Blume–Capel model on the 1/5-depleted square lattice, with J₁, J₁′, J₂, J₂′ and D

The infinite 1/5-depleted square lattice consists of the integer points (x, y) with x + 2y not divisible by 5, with metric R² = x² + y². Each site has a spin S = 0 or ±1, and H = Σ J SᵢSⱼ + Σ D Sᵢ², counting each pair once, with couplings labelled by symmetry class.

class | R² | example | pairs per site
1 | 1 | (1,0) to (2,0) | 1
1′ | 1 | (0,1) to (1,1) | 1/2
2 | 2 | (1,0) to (0,1), ends share no class-1 neighbours | 1
2′ | 2 | (1,0) to (2,1), ends share 2 class-1 neighbours | 1/2

Bound the ground-state energy per site, E₀, for (J₁, J₁′, J₂, J₂′, D) = (4, −4, −2, 1, 3), (8, −7, −2, 7, 6), (−3, 1, 2, 1, 3) and (4, 1, 4, 4, 2).

With spatial averages Q = ⟨S²⟩ and C = ⟨SᵢSⱼ⟩, the energy per site is E = J₁C₁ + (1/2)J₁′C₁′ + J₂C₂ + (1/2)J₂′C₂′ + DQ. An inequality that holds in every state of a small cluster can be averaged over all the cluster's symmetry images. That makes it a linear constraint on these moments in any configuration, periodic or not. Below, a, b, c, … are the values on a cluster's sites, in order, and brackets give the classes of their pairs. Each step adds a constraint that the last optimum violates, and minimizes E again. The steps were picked from a wider search, with the final certificate known.

For (4, −4, −2, 1, 3), E = 3Q + 4C₁ − 2C₁′ − 2C₂ + (1/2)C₂′. Term by term, E ≥ −17/2 at the moments (Q, C₁, C₁′, C₂, C₂′) = (0, −1, 1, 1, −1).
On the pair a (0,1), b (1,1) [in class 1′], the integer N = a−b has ⟨N⟩ = 0 and ⟨N²⟩ = 2Q − 2C₁′, so N(N−1) ≥ 0 gives L₁ = Q − C₁′ ≥ 0. It was −1 at the last optimum; now linear programming gives E ≥ −13/2 at (0, −1, 0, 1, −1).
On (1,0), (0,1) [in class 2], (b−a)(b−a−1) ≥ 0 gives L₂ = Q − C₂ ≥ 0. It was −1; now E ≥ −11/2 at (1, −1, 1, 1, −1).
On the right triangle a (1,0), b (0,1), c (1,1) [ac in class 1; bc in 1′; ab in 2], a² + c² − ab + 2ac − bc ≥ 0 in all 3³ states, so L₃ = 2Q + 2C₁ − C₁′ − C₂ ≥ 0. It was −2; now E ≥ −3/2 at (1, −1, 1, −1, −1).
On the square a (1,0), b (2,0), c (1,1), d (2,1), add these lines, whose means follow the arrows:
  a² + b² + c² + d² → 4Q
  2(ab + ac + bd + cd) → 8C₁
  2(ad + bc) → 4C₂′
Over 3⁴ states the least sum is 0, so L₄ = Q + 2C₁ + C₂′ ≥ 0. It was −2, but (1, 0, 1, 1, −1) still reaches −3/2.
On the sites of L₃, −ab + ac − bc ≥ −1 in all 3³ states, so L₅ = 1 + C₁ − C₁′ − C₂ ≥ 0. It was −1; now E ≥ −3/4 at (1/2, 0, 1/2, 1/2, −1/2).
On the sites of L₃, b² + c² − ab + ac − 2bc ≥ 0 in all 3³ states, so L₆ = 2Q + C₁ − 2C₁′ − C₂ ≥ 0. It was −1/2; now E ≥ −7/10 at (3/5, −1/5, 1/5, 3/5, −1/5).
On the sites of L₃, a² + b² − 2ab + ac − bc ≥ 0 in all 3³ states, so L₇ = 2Q + C₁ − C₁′ − 2C₂ ≥ 0. It was −2/5; now E ≥ −2/3 at (2/3, −1/3, 1/3, 1/3, 0).
The certificate is E + 2/3 = (13/12)L₃ + (1/2)L₄ + (2/3)L₅ + (1/12)L₆ + (1/12)L₇, in which no term is negative. From above, a search of periodic cells suggests S = 0 where x − 3y ≡ 2, 8, 12, 18 mod 20; S = −1 for 1, 4, 6, 9, 13, 17; otherwise S = +1 (16-site cell). Per cell SᵢSⱼ sums to −8 over 16, 4 over 8, 0 over 16 and 2 over 8 pairs, and the moments are (3/4, −1/2, 1/2, 0, 1/4), so −2/3 ≤ E₀ ≤ −5/8. The gap, (1/12)·(1/2) = 1/24, comes from L₇ = 1/2. The search did not close it.
Relative to the ordering energy (a uniformly random configuration’s energy minus this one’s), 2 + 5/8 = 21/8, the gap went 300%, 224%, 186%, 33%, 33%, 4.8%, 2.9%, 1.6%, and dropping one constraint widens it to 29% (L₃), 33% (L₄), 14% (L₅), 2.9% (L₆) or 2.9% (L₇). The simpler choice of S = −1 where x + y ≡ 0 mod 2; otherwise S = +1 (8-site cell) has moments (1, −1, −1, 1, 1), so the certificate's nonzero term is L₆ = 2, and it lies (1/12)·2 = 1/6 above the lower bound.

For (8, −7, −2, 7, 6), E = 6Q + 8C₁ − (7/2)C₁′ − 2C₂ + (7/2)C₂′. With L₁ to L₇, E ≥ −1 at (7/9, 1/9, 5/9, 5/9, −1).
The certificate is E + 1 = 3L₄ + (1/2)L₅ + (3/2)L₆ + (1/2)(1 + C₂′). Take S = −1 where 3x + y ≡ 1, 2, 3, 4 mod 10; otherwise S = +1 (8-site cell). Per cell SᵢSⱼ sums to 0 over 8, 4 over 4, 0 over 8 and −4 over 4 pairs, and the moments are (1, 0, 1, 0, −1), so E₀ = −1.
Relative to the ordering energy, 4 + 1 = 5, dropping one constraint reopens the gap to 120% (L₄), 3.3% (L₅) or 8.6% (L₆). The simpler choice of S = −1 where 2x − y ≡ 2, 3 mod 5; otherwise S = +1 (4-site cell) has moments (1, −1, 1, −1, 1), so the certificate's nonzero term is 1 + C₂′ = 2, and it lies (1/2)·2 = 1 above the lower bound.

For (−3, 1, 2, 1, 3), E = 3Q − 3C₁ + (1/2)C₁′ + 2C₂ + (1/2)C₂′. With L₁ to L₇, E ≥ −6 at (0, 1, −1, −1, −1).
On (1,0), (2,0) [in class 1], (a−b)(a−b−1) ≥ 0 gives L₈ = Q − C₁ ≥ 0. It was −1; now E ≥ −3 at (1/3, 1/3, −1, −1, −1).
On the sites of L₂, b² + ab ≥ 0 in all 3² states, so L₉ = Q + C₂ ≥ 0. It was −2/3, but (1, 1, −1, −1, −1) still reaches −3.
On (1,0), (2,0), (1,1) [ab, ac in 1; bc in 2′], (2a−b−c)(2a−b−c−1) ≥ 0 gives L₁₀ = 3Q − 4C₁ + C₂′ ≥ 0. It was −2; now E ≥ −2 at (1, 1, −1, −1, 1).
The certificate is E + 2 = (3/4)L₉ + (3/4)L₁₀ + (1/2)(1 + C₁′) + (5/4)(1 + C₂) + (1/4)(1 − C₂′). Take S = −1 where 3x + y ≡ 1, 2, 8, 9 mod 10; otherwise S = +1 (8-site cell). Per cell SᵢSⱼ sums to 8 over 8, −4 over 4, −8 over 8 and 4 over 4 pairs, which matches the optimum, so E₀ = −2.
Relative to the ordering energy, 2 + 2 = 4, the gap went 100%, 25%, 25%, 0, and dropping one constraint reopens it to 13% (L₉) or 25% (L₁₀). For general couplings the multipliers are (3J₁ + 4D)/4 on L₉, −J₁/4 on L₁₀, J₁′/2 on (1 + C₁′), (4J₂ − 3J₁ − 4D)/4 on (1 + C₂) and (−J₁ − 2J₂′)/4 on (1 − C₂′). Varying J₁′ alone, the proof holds for J₁′ ≥ 0.

For (4, 1, 4, 4, 2), E = 2Q + 4C₁ + (1/2)C₁′ + 4C₂ + 2C₂′. With L₁ to L₁₀, E ≥ −9/2 at (1, −1, −1, −1, 1).
On the sites of L₃, ab + ac + bc ≥ −1 in all 3³ states, so L₁₁ = 1 + C₁ + C₁′ + C₂ ≥ 0. It was −2; now E ≥ −4 at (1, 0, 0, −1, −1).
The certificate is E + 4 = (7/4)L₄ + (1/4)L₉ + (1/2)L₁₁ + (13/4)(1 + C₂) + (1/4)(1 + C₂′). Take S = −1 where y ≡ 0 mod 2; otherwise S = +1 (8-site cell). Per cell SᵢSⱼ sums to 0 over 8, 0 over 4, −8 over 8 and −4 over 4 pairs, which matches the optimum, so E₀ = −4.
Relative to the ordering energy, 4/3 + 4 = 16/3, the gap went 9.4%, 0, and dropping one constraint reopens it to 66% (L₄), 1.9% (L₉) or 9.4% (L₁₁). As C₁ = (1/2)L₄ − (1/2)L₉ + (1/2)(1 + C₂) − (1/2)(1 + C₂′), any configuration within ε of E₀ has −2ε ≤ C₁ ≤ (2/7)ε.

The searches whose results were kept took 0.2 s.